Onsager's lower bound for Cs⁵⁰⁺

Cs⁵⁰⁺ (boron-like caesium) has 5 electrons and a fixed nucleus, with H = Σᵢ(−½∇ᵢ² − 55/rᵢ) + W (continuum, nonrelativistic, atomic units), where W sums 1/rᵢⱼ over 10 pairs. Bound its lowest energy E by replacing W with a one-electron potential.

Bounds are rounded outwards (lower ones down, upper ones up). Gaps and percentages come from the printed numbers.

The Hartree–Fock determinant 1s² 2s² 2p ²P° gives E ≤ −4032.6. Its repulsion, 125.0, is a spherical Hartree energy of 176.6 less X = 51.6 for exchange and self-interaction. Dropping W leaves hydrogenic shells with 2 and 3 electrons, so E ≥ −55²(2/2 + 3/8) ≥ −4159.4.

Smear each electron into a unit cloud ∝ exp(−|x − xᵢ|²/s²). By Newton's theorem two clouds repel by at most 1/rᵢⱼ, and the 5 clouds minus any screening charge σ have positive Coulomb energy, a square that we drop. If σ is a sum of Gaussians with charges q and radii a,

W ≥ Σᵢu(rᵢ) − D,  u(r) = Σq erf(r/√(a² + s²))/r − 1/(√(2π)s),  D = ΣΣqq′/√(π(a² + a′²)).

The electrons are now independent, so E is at least the sum of the 5 lowest levels of −½∇² − 55/r + u, less D. One Gaussian, with q = 4.77, a = 0.074 and s = 0.045, makes u = 4.77 erf(r/√0.007501)/r − 1/(0.045√(2π)) and D = 4.77²/(0.074√(2π)) ≤ 122.67. Sturm counts bound the levels from below, per electron: 1s² −1461.73, 2s² −346.05, 2p −341.68, so E ≥ −3957.24 − 122.67 ≥ −4080.0.

Mean radii run from 0.028 to 0.11, so let each electron take, at each r, the allowed s that makes u largest. Each row refits the parameters (the first four rows start from the later ones), and its gap is measured from −4032.6.

Gaussians in σ | total charge | allowed widths | E ≥ | gap | gap/X | seconds
1 | 4.77 | 0.045 | −4080.0 | 47.4 | 0.919 | 0.7
3 | 5.02 | 0.043 | −4079.3 | 46.7 | 0.905 | 0.6
3 | 4.97 | 0.028, 0.062 | −4072.4 | 39.8 | 0.771 | 0.6
3 | 5.01 | 0.026, 0.045, 0.075 | −4071.1 | 38.5 | 0.746 | 0.7
1 | 4.4 | all | −4073.2 | 40.6 | 0.787 | 0.5
2 | 4.98 | all | −4069.6 | 37.0 | 0.717 | 0.6
3 | 4.99 | all | −4069.6 | 37.0 | 0.717 | 1

Of the first row's gap, more Gaussians alone remove 1.5%, free widths alone 14%, and both 22%.

With the single width 0.043, (q, a) = (0.57, 0.041), (1.84, 0.058), (2.61, 0.11) gives D ≤ 125.70 and, per electron, the lower bounds 1s² −1460.29, 2s² −345.78, 2p −341.38, so E ≥ −3953.52 − 125.70 ≥ −4079.3.

The last row's (q, a) = (0.83, 0.024), (1.58, 0.044), (2.58, 0.12) gives D ≤ 141.48 (the unrounded sum of self-energies near 11.5, 22.6, 22.1 and cross terms near 29.5, 19.7, 36.0). At a few radii, with one term for each Gaussian and the smeared electron's self-energy last, adding the terms as rounded:

r | best s | u(r) | screened charge 55 − ru
0.02 | 0.023 | 25.1 + 34.1 + 23.6 − 17.3 = 65.5 | 53.7
0.05 | 0.036 | 14.9 + 24.9 + 22.1 − 11.1 = 50.8 | 52.5
0.1 | 0.061 | 8.0 + 14.9 + 18.2 − 6.5 = 34.6 | 51.5
0.2 | 0.12 | 4.1 + 7.7 + 11.7 − 3.3 = 20.2 | 51.0

Its lowest levels, beside those of the bare nucleus:

subshell | electrons | −55²/2n² | level ≥ | running sum
1s | 2 | −1513 | −1450.86 | −2901.72
2s | 2 | −378 | −343.51 | −3588.74
2p | 1 | −378 | −339.30 | −3928.04

So E ≥ −3928.04 − 141.48 ≥ −4069.6, and the gap of 37.0 is 0.92% of the upper bound's size and 30% of the repulsion. Deleting each Gaussian in turn, without refitting, costs 8.4, 20 and 22.

Evaluating each step in the determinant splits the gap (uncertified):

source | first row | last row
smearing | 30.37 | 20.16
square: clouds about their spherical mean | 16.00 | 16.49
square: that mean minus σ | 0.63 | 0.01
the rest: orbital relaxation, mesh and rounding | 0.40 | 0.34

The hole energy, u minus the potential of σ, stands in for exchange. Per electron:

orbital | ⟨r⟩ | s there | exchange | hole energy | ratio
1s | 0.028 | 0.026 | −17.8 | −25.2 | 1.4
2s | 0.11 | 0.067 | −4.96 | −9.72 | 2.0
2p | 0.095 | 0.059 | −6.01 | −11.3 | 1.9

Summed over the determinant's electrons, hole energies overshoot exchange by 15 and 15 in shells n = 1 and 2. The gap is 11% of the 2p orbital's binding energy, 337.